Three proposed lower bounds for one electron and charges 3/2 and 3/2 at R = 0.4

In atomic units and in the continuum, h = −∇²/2 − 3/(2r₁) − 3/(2r₂), with the centres fixed 0.4 apart. E is its lowest level.
Test these claims.
(a) The 1s orbital of the first centre is that atom's exact ground state, so perturbing it to first order gives E ≥ −9/8 − (3/2)·(1 − 1.6·e^(−1.2))/0.4.
(b) Each centre binds the electron by at most its own 1s energy, so E ≥ −9/8 − 9/8.
(c) Give the centres 2/3 and 1/3 of the kinetic energy: E ≥ −(9/8)/(2/3) − (9/8)/(1/3).

Final and intermediate bounds are rounded outwards (lower ones down, upper ones up) unless marked otherwise, with their coefficients and those of P rounded in the safe direction. Gaps come from the printed bounds.

1. A bound that holds. Put ξ = (r₁ + r₂)/0.4, η = (r₂ − r₁)/0.4, x = η² and ψ = (ξ + c)^σ·e^(−pξ)P(x), with σ = 1.2/(2p) − 1. Then hψ/ψ + 2p²/0.4² = (GP/P − f)/(2r₁r₂), where y = 1/(ξ + c),
f = σ[2pc + σ + 1 − 2(p(c² − 1) + cσ)y + (σ − 1)(c² − 1)y²] and GP = (1 − x)(p²P − 2P′ − 4xP″) + 4xP′.
By Barta's inequality, P > 0 and GP ≥ P·max f prove that h is at least −2p²/R², with R the distance between the centres. P comes from the power series, and a polynomial is nonnegative on [0, 1] if its coefficients' running sums are.
At p = 0.55, σ = 1.2/1.1 − 1 ≈ 0.090909, and c = 0.94 gives f ≤ 0.1932 − 0.0038y + 0.0097y² ≤ 0.1939 for 0 < y ≤ 1/1.94.
P = 1 + 0.054x has GP − 0.1939P = 0.0006 + 0.0273644x − 0.016335x², with running sums 0.0006, 0.0279644, 0.0116294.
So E ≥ −2·0.55²/0.4² = −121/32 ≥ −3.782.

2. A trial state. Take e^(−0.52ξ)Y with Y = 1 + 0.05η². The volume element is (ξ² − η²)dξ dη. So for charges Z₁ and Z₂ and a decay rate w in ξ, ⟨h⟩ = 2⟨w²(ξ² − 1) + (1 − η²)Y′²/Y² − R(Z₁ + Z₂)ξ − R(Z₁ − Z₂)η⟩/(R²⟨ξ² − η²⟩), with separate averages over ξ and η. The weight e^(−1.04ξ) on ξ > 1 gives ⟨ξ⟩ = 51/26 and ⟨ξ²⟩ = 1613/338. Also
Y² = 1 + 0.1η² + 0.0025η⁴ and (1 − η²)Y′² = 0.01η² − 0.01η⁴.
The weight Y² has mean 6203/6000 on |η| < 1, and gives ⟨η²⟩ = 14855/43421 and ⟨(1 − η²)Y′²/Y²⟩ = 8/6203. So
⟨h⟩ ≈ 2(0.52²·3.7722 + 0.0012897 − 1.2·1.9615)/(0.4²(4.7722 − 0.34212)), and ⟨h⟩ ≤ −3.759.

3. The claims.
(a) comes to −3.068 (rounded down), and is false: the trial state lies at least 0.691 below it. E is concave in the second charge, so its tangent is an upper bound.
(b) comes to −2.25, and is false: the trial state lies at least 1.509 below it. Each 1s energy uses the whole kinetic energy, and h has it only once.
(c) comes to −5.063 (rounded down), and is sound. The best share for the first is 1/2, which gives −9/2.

Result: −3.782 ≤ E ≤ −3.759. Relative to the trial state's total binding, 3.759, the gaps are 0.61% (local energy) and 34.7% (claim (c)).